The three lowest ¹D levels of Li⁺, with the nucleus screened at κ = 0.02

Two electrons move in continuous space around a fixed nucleus of charge 3. In atomic units,
H = p₁²/2 + p₂²/2 − 3exp(−0.02r₁)/r₁ − 3exp(−0.02r₂)/r₂ + 1/r₁₂.
The ¹D sector has L = 2, even parity and symmetry in the positions of 1 and 2. Its continuum starts at E∞, the screened 1s energy of Li²⁺. Enclose its lowest levels E₁ ≤ E₂ ≤ E₃, relative to the binding energies Bₖ = E∞ − Eₖ, taking the bound on E₄ from a homotopy.

Bounds and the final ranges are rounded outwards (lower ends down, upper ends up), but Ritz values along the path to the nearest. Gaps, shortfalls and margins come from the printed numbers, unless stated otherwise.

The start. Dropping 1/r₁₂ leaves H(0), two electrons in −3exp(−0.02r)/r. Counting nodes in interval arithmetic gives −4.440298679 ≤ E∞ ≤ −4.440298678. Every other orbital lies above −1.1, and twice that exceeds E∞, so below E∞ one electron stays in 1s. Screening raises a level by between 0 and 0.06:
orbital | Coulomb | screened ≥ | Coulomb + 0.06
3d | −0.50000 | −0.44205 | −0.44000
4d | −0.28125 | −0.22526 | −0.22125
5d | −0.18000 | −0.12639 | −0.12000
6d | −0.12500 | −0.07414 | −0.06500
7d | −0.09184 | −0.04403 | −0.03184
8d | −0.07031 | −0.02579 | −0.01031
9d | −0.05556 | −0.01449 | 0.00444
10d | −0.04500 | −0.00752 | 0.01500
11d | −0.03719 | −0.00336 | 0.02281
Adding E∞, the lowest ¹D levels of H(0) are at least −4.88235 (1s3d), −4.66556 (1s4d), −4.56669 (1s5d), −4.51444 (1s6d), −4.48433 (1s7d), −4.46609 (1s8d), −4.45479 (1s9d), −4.44782 (1s10d) and −4.44366 (1s11d).

The homotopy. H(t) = H(0) + t/r₁₂ increases with t, so a lower bound on a level holds for all later t. Each step picks a t at which level j is still under the known bound ρ on level j + 1, and bounds level j by Temple's inequality, Eⱼ ≥ ⟨H⟩ − σ²/(ρ − ⟨H⟩), for a function of 165 terms with variance σ². It starts from H(0)'s level 9, and rounds each bound down:
t | known | ⟨H(t)⟩ | σ² | new
0.175 | E₉ ≥ −4.44366 | −4.443945 | 7.60e-8 | E₈ ≥ −4.44422
0.35 | E₈ ≥ −4.44422 | −4.444793 | 3.07e-7 | E₇ ≥ −4.44533
0.535 | E₇ ≥ −4.44533 | −4.446233 | 7.15e-7 | E₆ ≥ −4.44703
0.74 | E₆ ≥ −4.44703 | −4.448197 | 1.29e-6 | E₅ ≥ −4.44931
0.97 | E₅ ≥ −4.44931 | −4.450659 | 1.93e-6 | E₄ ≥ −4.45209
So the index falls from 9 to 4, and that level's Ritz value at t = 1 is −4.44917.

The lowest Ritz values along the path, in the homotopy's space of 165 terms, with – for those above E∞:
t | E₁ | E₂ | E₃ | E₄ | E₅
0 | −4.88235 | −4.66555 | −4.56668 | −4.51444 | −4.48432
0.25 | −4.80264 | −4.62096 | −4.53847 | −4.49522 | −4.47065
0.5 | −4.73001 | −4.58038 | −4.51288 | −4.47791 | −4.45845
0.75 | −4.66438 | −4.54381 | −4.48993 | −4.46253 | −4.44780
1 | −4.60572 | −4.51126 | −4.46967 | −4.44917 | –

Temple and Lehmann. Take the bound on E₄ as ρ = −4.45209. No level lies between E₃ and ρ, so (H − E₃)(H + 4.45209) ≥ 0. Any ψ with ⟨H⟩ < −4.45209 and variance σ² then gives E₃ ≥ ⟨H⟩ − σ²/(−4.45209 − ⟨H⟩). Temple's bound uses the third Rayleigh–Ritz function, and Lehmann's the function that maximizes the right-hand side, among
ψ = [w₂²P(Ω) + w₁w₂P(Ω − 2) + w₁²P(Ω − 4)] exp(−3r₁ − 0.4r₂) + [w₂²P(Ω − 2) + w₁w₂P(Ω − 3)] exp(−3r₁ − 3r₂) + (1 ↔ 2),
where wⱼ = xⱼ + iyⱼ, and each P(n) is any polynomial of degree n in r₁, r₂, r₁₂ (absent for n < 0). The table gives the Ritz upper bound, that function's variance, the two lower bounds, and the gap from Lehmann to Ritz.
Ω | terms | Ritz | σ² | Temple | Lehmann | gap/B₃ | seconds
1 | 4 | −0.040 | 6.81 | – | – | – | 0.06
2 | 12 | −4.469 | 3.84e-4 | −4.492 | −4.488 | 0.65 | 0.2
3 | 29 | −4.4695 | 1.85e-4 | −4.481 | −4.4756 | 0.21 | 0.4
4 | 59 | −4.4696 | 5.27e-5 | −4.4727 | −4.4713 | 0.058 | 1
5 | 107 | −4.469666 | 1.03e-5 | −4.47026 | −4.47000 | 0.011 | 2
6 | 177 | −4.469667 | 1.57e-6 | −4.469757 | −4.469715 | 0.0016 | 5
Up to Ω = 1 the Ritz value exceeds −4.45209, so no lower bound is given. Interval arithmetic certifies −4.469715 ≤ E₃ ≤ −4.469667, and the upper bound gives the scale B₃ ≈ 0.02937.

A certificate of 10 terms:
ψ = (1 − 0.206r₂ + 0.0059r₁₂ − 0.00122r₂r₁₂ + 0.000863r₂³ + 0.0000183r₁₂³) w₂² exp(−3r₁ − 0.4r₂) + (−0.000996) w₁w₂ exp(−3r₁ − 0.4r₂) + (−0.747r₂ − 0.372r₁ + 1.25r₁₂) w₂² exp(−3r₁ − 3r₂) + (1 ↔ 2)
has ⟨H⟩ ≈ −4.46951 and σ² ≈ 1.13e-4. Subtracting 1.13e-4/0.01742 gives E₃ ≥ −4.4760, which is 0.22 B₃ short of the upper bound. Refitting without each term in turn, with unrounded coefficients, multiplies the shortfall by 4.5, 5.1, 1.1, 1.1, 6.7, 1.1, 1.0, 1.1, 1.0, 1.4.

Where the slack in E₃ is. By quadrature, each range of the larger distance holds these shares of the Ritz function's probability and variance:
max(r₁, r₂) | probability at Ω = 5 | σ² at Ω = 2 | σ² at Ω = 5
below 0.2 | < 0.1% | < 0.1% | 0.6%
0.2 to 2 | 0.5% | 69.4% | 60.8%
2 to 20 | 57.3% | 29.4% | 30.9%
20 to 50 | 42.2% | 1.2% | 7.7%
above 50 | < 0.1% | < 0.1% | < 0.1%

Level 2. The lower bound on E₃, rounded down, now serves as ρ = −4.4698, with
ψ = [w₂²P(Ω) + w₁w₂P(Ω − 2) + w₁²P(Ω − 4)] exp(−3r₁ − 0.65r₂) + [w₂²P(Ω − 2) + w₁w₂P(Ω − 3)] exp(−3r₁ − 3r₂) + (1 ↔ 2).
Ω | terms | Ritz | σ² | Temple | Lehmann | gap/B₂ | seconds
1 | 4 | −4.4853 | 0.00858 | −5.04 | −4.61 | 1.8 | 0.05
2 | 12 | −4.5082 | 0.00163 | −4.551 | −4.530 | 0.31 | 0.2
3 | 29 | −4.5109 | 4.10e-4 | −4.5209 | −4.5146 | 0.052 | 0.4
4 | 59 | −4.51123 | 5.01e-5 | −4.5125 | −4.51162 | 0.0055 | 0.9
5 | 107 | −4.511254 | 4.84e-6 | −4.51138 | −4.511288 | 4.8e-4 | 2
6 | 177 | −4.5112562 | 3.194e-7 | −4.5112640 | −4.5112584 | 3.1e-5 | 5
So −4.5112584 ≤ E₂ ≤ −4.5112562, and the upper bound gives the scale B₂ ≈ 0.07096.

A certificate of 9 terms:
ψ = (1 + 0.016r₁₂ − 0.032r₁r₂ + 0.032r₁r₁₂ − 0.0012r₁₂² − 0.0048r₂³ + 0.0024r₁r₂² − 0.0024r₁r₁₂²) w₂² exp(−3r₁ − 0.65r₂) + (0.74r₁₂) w₂² exp(−3r₁ − 3r₂) + (1 ↔ 2)
has ⟨H⟩ ≈ −4.51049 and σ² ≈ 2.96e-4. Subtracting 2.96e-4/0.04069 gives E₂ ≥ −4.5178, which is 0.092 B₂ short of the upper bound. Refitted without each term in turn, the shortfall grows by factors of 9.2, 1.2, 1.3, 1.3, 1.1, 15, 1.2, 1.2, 1.4.

What mattered for E₂. With the space at Ω = 5 restricted in one way at a time, the unrounded bounds lie this far from the unrounded Ritz value at Ω = 6, in units of B₂:
restriction | terms | Ritz above | Lehmann below
full space | 107 | 2.0e-5 | 4.4e-4
without exp(−3r₁ − 3r₂) | 80 | 1.1e-4 | 0.016
no r₁₂ in P | 48 | 7.5e-4 | 0.057
even powers of r₁₂ in P | 68 | 1.1e-4 | 0.030
P linear in r₁₂ | 78 | 3.0e-5 | 0.0056
P quadratic in r₁₂ | 95 | 2.0e-5 | 7.9e-4
only the factor w₂² | 76 | 9.7e-5 | 0.0093

Level 1. The lower bound on E₂, rounded down, now serves as ρ = −4.5113, with
ψ = [w₂²P(Ω) + w₁w₂P(Ω − 2) + w₁²P(Ω − 4)] exp(−3r₁ − 1.1r₂) + [w₂²P(Ω − 2) + w₁w₂P(Ω − 3)] exp(−3r₁ − 3r₂) + (1 ↔ 2).
Ω | terms | Ritz | σ² | Temple | Lehmann | gap/B₁ | seconds
0 | 1 | −4.50 | 0.0580 | – | – | – | 0.03
1 | 4 | −4.588 | 0.0106 | −4.73 | −4.668 | 0.48 | 0.04
2 | 12 | −4.6028 | 0.00370 | −4.644 | −4.6118 | 0.054 | 0.2
3 | 29 | −4.60538 | 7.31e-4 | −4.6132 | −4.6065 | 0.0068 | 0.4
4 | 59 | −4.605693 | 9.87e-5 | −4.6068 | −4.605779 | 5.2e-4 | 1
5 | 107 | −4.6057231 | 9.74e-6 | −4.60583 | −4.6057297 | 4.0e-5 | 2
6 | 177 | −4.60572538 | 8.21e-7 | −4.6057341 | −4.60572591 | 3.2e-6 | 4
Up to Ω = 0 the Ritz value exceeds −4.5113, so no lower bound is given. At Ω = 2, by the unrounded values, Lehmann gives up about 0.0022 in ⟨H⟩ to cut σ² from 0.00370 to 9.86e-4. So −4.60572591 ≤ E₁ ≤ −4.60572538, and the upper bound gives the scale B₁ ≈ 0.1654.

A certificate of 8 terms:
ψ = (r₂ − 0.2r₂² − 0.061r₁r₂ + 0.0069r₂r₁₂ + 0.06r₁r₁₂ + 0.048r₂³) w₂² exp(−3r₁ − 1.1r₂) + (0.58 + 0.6r₁₂) w₂² exp(−3r₁ − 3r₂) + (1 ↔ 2)
has ⟨H⟩ ≈ −4.60492 and σ² ≈ 3.90e-4. Subtracting 3.90e-4/0.09362 gives E₁ ≥ −4.6091, which is 0.020 B₁ short of the upper bound. Refitted without each term in turn, the shortfall grows by factors of 17, 3.3, 1.9, 1.3, 1.9, 6.8, 1.8, 1.7.

Uncertified moments of three trial functions for E₁, where a cusp is the mean logarithmic slope of ψ at contact:
function | Ritz, Ω = 2 | Lehmann, Ω = 2 | Ritz, Ω = 6
⟨r₁⟩ = ⟨r₂⟩ | 2.697 | 2.543 | 2.892
⟨r₁₂⟩ | 4.924 | 4.617 | 5.312
⟨1/r₁₂⟩ | 0.2323 | 0.2475 | 0.2207
cusp in r₁ (Kato's value: −3) | −2.998 | −2.999 | −3.000

What the starting level buys:
start at t = 0 | steps in t | E₄ ≥ | margin over E₃'s upper bound, in B₃
E₄ ≥ −4.51444 | none | −4.51444 | too low
E₅ ≥ −4.48433 | 0.385 | −4.48698 | too low
E₆ ≥ −4.46609 | 0.32, 0.635 | −4.47104 | too low
E₇ ≥ −4.45479 | 0.265, 0.525, 0.795 | −4.4614 | 0.28
E₈ ≥ −4.44782 | 0.22, 0.435, 0.66, 0.905 | −4.45553 | 0.48
E₉ ≥ −4.44366 | 0.175, 0.35, 0.535, 0.74, 0.97 | −4.45209 | 0.60

What follows. One unit of energy is about 27.211 eV, and the approximate values come from the lower ends. The last 2 columns show how far each lower bound falls short of the best upper one, divided by that level's scale.
k | Bₖ | ≈ Bₖ in eV | H(0) | Lehmann
1 | 0.16542670 to 0.16542724 | 4.50 | 1.7 | 3.2e-6
2 | 0.0709575 to 0.0709598 | 1.93 | 2.2 | 3.1e-5
3 | 0.029368 to 0.029417 | 0.799 | 3.3 | 0.0016
The fourth ¹D level is bound by at most 0.012.